Electrons at fillings 1/7, 1/3 and 1/2 of the n = 1 Landau level, in an inversion layer

Spin-polarized electrons on the infinite plane are confined to the n = 1 Landau level, with ν particles per flux quantum. Lengths are in magnetic lengths ℓ, and energies in e²/ℓ. The Coulomb law is averaged over a frozen Fang–Howard profile of density ∝ z² exp(−z). The pair potential v(r) has the transform v̂(k) = (2π/k)(8 + 9k + 3k²)/(8(1 + k)³). The level's form factor is F = 1 − (1/2)x, with x = k². We bound ε, the least interaction energy per particle less the uniform mean field, in this projected model.

Bounds are rounded outwards: lower ones and their terms down, and upper ones (the trial states' energies) up. Gaps and percentages come from the printed numbers.

The guiding centres Rⱼ have a structure factor s = ⟨|Σⱼ exp(ik·Rⱼ)|²⟩/N ≥ 0, averaged over angles and without the mean density's peak. Write x = k² and [f] = ∫s f exp(−x/2) dx. A particle has on average aₘ = 2ν − 2(−1)ᵐ + [Lₘ] ≥ 0 partners of relative angular momentum m, with Laguerre's Lₘ(x). The statistics make aₘ = 0 for even m. With U = (1 − (1/2)x)² v̂/(4π), ε = ε₀ + [U]/2, where ε₀ = −½∫U exp(−x/2) dx = −0.21999, rounded down. Since s ≥ 0, any W ≤ U has [W] ≤ [U]. A certificate is a W whose moment the constraints bound from below. Interval arithmetic proves each inequality for all x > 0.

Those are the pair constraints. For three-fermion operators O, ⟨O†O + OO†⟩ ≥ 0 gives matrix conditions on the same unknowns. T2 is for a pair with odd m and a hole with angular momentum j about it, up to some m + j. Its diagonal is aₘ/4 + [ψ] ≥ 1, where ψ = 2(i!/(i + l)!) xˡ Lᵢ⁽ˡ⁾(x)² exp(−x/2), i = min(m, j) and l = |m − j|. T1 is for three particles, up to some total angular momentum, and starts with 3a₁ + a₃ ≥ 16 − 16/(3ν).

ν = 1/7.
W = 0.0732L₀ + 0.0398L₁ + 0.0385L₂ + 0.0181L₃ + 0.0073L₄ + 0.0026L₅ = 0.1795 − 0.2133x + 0.1626x²/2 − 0.0733x³/6 + 0.0203x⁴/24 − 0.0026x⁵/120 ≤ U

x | 0.5 | 1.3 | 2 | 5.1 | 7 | 13.1
U | 0.1585 | 0.0152 | 0 | 0.0839 | 0.1609 | 0.4310
W | 0.0917 | 0.0151 | −0.0068 | 0.0832 | 0.1465 | 0.4239

So [W] = 0.117 − 0.359ν + 0.0398a₁ + 0.0181a₃ + 0.0026a₅, and ε ≥ −0.21999 + 0.03285 = −0.18714.

ν = 1/3. Use T2 for m = 1 and j = 2, with ψ = x(2 − x)² exp(−x/2). The optimum with pair constraints alone violates it, with a₁/4 + [ψ] = 0.784.
W = 0.0128L₀ + 0.002475L₁ + 0.01L₂ + 0.0012L₃ + 0.0099ψ = 0.026475 − 0.026075x + 0.0136x²/2 − 0.0012x³/6 + 0.0099ψ ≤ U

x | 0.5 | 1 | 1.9 | 4 | 7.1 | 13.1
U | 0.1585 | 0.0391 | 0.0002 | 0.0440 | 0.1651 | 0.4310
W | 0.0238 | 0.0130 | 0.0002 | 0.0396 | 0.1651 | 0.4251

So [W] = 0.04815 − 0.05295ν + 0.0012a₃ + 0.0099(a₁/4 + [ψ] − 1), and ε ≥ −0.21999 + 0.01525 = −0.20474.

ν = 1/2. Use T2 for m = 1 and j = 2, with ψ = x(2 − x)² exp(−x/2). The optimum with pair constraints alone violates it, with a₁/4 + [ψ] = 0.700.
W = 0.0174L₀ + 0.006825L₁ + 0.011L₂ + 0.0013L₃ + 0.0117ψ = 0.036525 − 0.032725x + 0.0149x²/2 − 0.0013x³/6 + 0.0117ψ ≤ U

x | 0.5 | 1 | 1.7 | 4 | 7.3 | 13.1
U | 0.1585 | 0.0391 | 0.0022 | 0.0440 | 0.1736 | 0.4310
W | 0.0322 | 0.0181 | 0.0021 | 0.0363 | 0.1727 | 0.4262

So [W] ≥ 0.02265 + 0.0117(a₁/4 + [ψ] − 1) + 0.0013(3a₁ + a₃ − 16/3), and ε ≥ −0.21999 + 0.01132 = −0.20867.

Upper bounds come from Hartree–Fock states. Uniform occupation gives νε₀, and each density wave adds its direct energy less its exchange.

State | ν = 1/7 | ν = 1/3 | ν = 1/2
uniform occupation | −0.0314 | −0.0733 | −0.1099
stripes | −0.1499 (period 6.4) | −0.1794 (period 5.2) | −0.1914 (period 5.2)
triangular Wigner crystal | −0.1749 | −0.1883 | −0.1918
triangular crystal of 2-particle bubbles | −0.1335 | −0.1863 | −0.1948
triangular crystal of 3-particle bubbles | – | −0.1720 | −0.1928

Optimized lower bounds follow, first from the pair constraints up to a given m, and last with one group of them left out.

Constraints | ν = 1/7 | ν = 1/3 | ν = 1/2 | Time
s ≥ 0 alone | −0.2200 | −0.2200 | −0.2200 | –
m ≤ 1 | −0.2200 | −0.2200 | −0.2200 | 0.04 s
m ≤ 3 | −0.1956 | −0.2058 | −0.2108 | 0.05 s
m ≤ 5 | −0.1870 | −0.2055 | −0.2108 | 0.06 s
m ≤ 7 | −0.1836 | −0.2053 | −0.2108 | 0.07 s
m ≤ 11 | −0.1822 | −0.2052 | −0.2107 | 0.1 s
m ≤ 15 | −0.1822 | −0.2052 | −0.2106 | 0.1 s
m ≤ 19 | −0.1822 | −0.2052 | −0.2106 | 0.1 s
pairs and T1 to 15 | −0.1822 | −0.2052 | −0.2076 | 0.3 s
pairs and T2 to 4 | −0.1822 | −0.2047 | −0.2087 | 0.2 s
pairs and T2 to 10 | −0.1822 | −0.2024 | −0.2069 | 0.5 s
pairs and T1 to 15 and T2 to 16 | −0.1820 | −0.2006 | −0.2055 | 1.8 s
m ≤ 19 without the statistics' zeros | −0.1822 | −0.2053 | −0.2107 | –
m ≤ 19 without aₘ ≥ 0 | −0.2041 | −0.2076 | −0.2107 | –

With gaps relative to the best trial state's gain over uniform occupation:
At ν = 1/7, −0.1820 ≤ ε ≤ −0.1749 (4.9%); T1 and T2 close 2.7% of the gap that pairs leave.
At ν = 1/3, −0.2006 ≤ ε ≤ −0.1883 (11%); T1 and T2 close 27% of the gap that pairs leave.
At ν = 1/2, −0.2055 ≤ ε ≤ −0.1948 (13%); T1 and T2 close 32% of the gap that pairs leave.

The first amplitudes at the relaxations' optima are uncertified, and 0 means under 0.0005.

m | 1 | 3 | 5 | 7
pseudopotential Vₘ | 0.311 | 0.249 | 0.203 | 0.176
ν = 1/7: aₘ with pair constraints | 0 | 0 | 0 | 0
with T1 and T2 | 0 | 0 | 0 | 0
in the best trial state | 0 | 0.01 | 0.10 | 0.39
ν = 1/3: aₘ with pair constraints | 0.15 | 0 | 4.80 | 1.66
with T1 and T2 | 0.51 | 0.27 | 2.67 | 1.34
in the best trial state | 0.28 | 1.40 | 2.08 | 1.52
ν = 1/2: aₘ with pair constraints | 1.49 | 0 | 5.07 | 1.72
with T1 and T2 | 1.36 | 1.26 | 2.96 | 1.88
in the best trial state | 1.45 | 1.64 | 2.28 | 2.47